The Neumann gap of a polyomino of 21 squares

· · · · · A B ·
· · · · C D E ·
· · F G H I J K
L M N O P Q R ·
S · · · T · · ·
· · · · U · · ·

With ∂ψ/∂n = 0 on the boundary of these 21 unit squares, the continuum −∇² has λ₁ = 0. Bound λ₂. Does the Payne–Weinberger bound for convex regions survive?

Bounds are rounded outwards (lower ones down, upper ones up). Widths come from the printed bounds.

Let m be the mean of ψ on a square. Over adjacent pairs, Σ(m − m′)² ≤ ∫|∇ψ|², and the variance within the squares is at most ∫|∇ψ|²/π². Adding the variances between and within them gives 1/λ₂ ≤ 1/a + 1/π², where a is the gap of the squares' graph Laplacian.

Dropping BE, DI, EJ, NO, OP, PQ and QR leaves a tree. Join every pair of squares by its path. By Cauchy–Schwarz, 21/a is at most the largest total length of the paths through one link.

link | smaller side | sizes | each side's summed distances to it | total length
GH | FGLMNOS | 7, 14 | 16, 30 | 7×14 + 14×16 + 7×30 = 532
FG | FLMNS | 5, 16 | 10, 45 | 5×16 + 16×10 + 5×45 = 465
FN | LMNS | 4, 17 | 6, 61 | 4×17 + 17×6 + 4×61 = 414
CH | ABCDE | 5, 16 | 8, 40 | 5×16 + 16×8 + 5×40 = 408
HI | IJKQR | 5, 16 | 6, 42 | 5×16 + 16×6 + 5×42 = 386
CD | ABDE | 4, 17 | 4, 56 | 4×17 + 17×4 + 4×56 = 360
MN | LMS | 3, 18 | 3, 78 | 3×18 + 18×3 + 3×78 = 342
IJ | JKR | 3, 18 | 2, 59 | 3×18 + 18×2 + 3×59 = 267
HP | PTU | 3, 18 | 3, 47 | 3×18 + 18×3 + 3×47 = 249
LM | LS | 2, 19 | 1, 96 | 2×19 + 19×1 + 2×96 = 249
AD | AB | 2, 19 | 1, 74 | 2×19 + 19×1 + 2×74 = 205
PT | TU | 2, 19 | 1, 65 | 2×19 + 19×1 + 2×65 = 187
LS | S | 1, 20 | 0, 115 | 20 + 115 = 135
AB | B | 1, 20 | 0, 93 | 20 + 93 = 113
TU | U | 1, 20 | 0, 84 | 20 + 84 = 104
JK | K | 1, 20 | 0, 78 | 20 + 78 = 98
JR | R | 1, 20 | 0, 78 | 20 + 78 = 98
DE | E | 1, 20 | 0, 76 | 20 + 76 = 96
IQ | Q | 1, 20 | 0, 63 | 20 + 63 = 83
GO | O | 1, 20 | 0, 59 | 20 + 59 = 79

So a ≥ 3/76 and λ₂ ≥ 0.0393. The full Laplacian has the diagonal (2, 2, 2, 4, 3, 2, 3, 4, 4, 4, 1, 2, 2, 3, 3, 4, 3, 2, 1, 2, 1). With 0.119 taken off it, the pivots are 1.88, 1.35, 1.88, 2.61, 1.39, 1.88, 2.35, 2.76, 2.67, 2.33, 0.451, 1.88, 1.35, 1.46, 1.24, 1.88, 0.899, −3.12, 0.011, 1.33, 0.131. Only R's is negative, so a > 0.119 and λ₂ ≥ 0.117. From above, try a bilinear ψ with these corner values:

 ·  ·  ·  ·  · −9 −9 −9  ·
 ·  ·  ·  · −5 −7 −9 −9  ·
 ·  ·  7  5 −2 −5 −8 −9 −9
22 20 11  5  0 −4 −7 −8 −9
23 21 13  6  0 −3 −7 −8  ·
24 24  ·  · −2 −2  ·  ·  ·
 ·  ·  ·  · −2 −2  ·  ·  ·

Summed from A to U, ∫|∇ψ|² = (16 + 0 + 76 + 52 + 4 + 136 + 226 + 88 + 60 + 12 + 4 + 30 + 448 + 268 + 184 + 76 + 76 + 6 + 34 + 24 + 0)/6 = 910/3, ∫ψ² = (2608 + 2916 + 850 + 1918 + 2758 + 1828 + 256 + 316 + 1326 + 2310 + 2758 + 16656 + 9730 + 2890 + 364 + 148 + 1030 + 2028 + 19060 + 120 + 144)/36 = 36007/18 and ∫ψ = −3/4. Without its mean, ψ gives λ₂ ≤ 0.152. On triangles of diameter h, Crouzeix–Raviart elements with Liu's correction, and conforming linear ones, give these lower and upper bounds:

h | edges | lower | upper | width/upper | time
1 | 141 | 0.127 | 0.151 | 16% | 10 ms
1/2 | 534 | 0.1333 | 0.1425 | 6.5% | 20 ms
1/4 | 2076 | 0.1358 | 0.1395 | 2.7% | 50 ms
1/8 | 8184 | 0.1369 | 0.1384 | 1.1% | 0.4 s (also bounding λ₃ to λ₆)

The farthest corners are 7 apart across and 5 in height. For a convex region, Payne and Weinberger would give λ₂ ≥ π²/74 = 0.133. Here it happens to hold, since λ₂ ≥ 0.1369.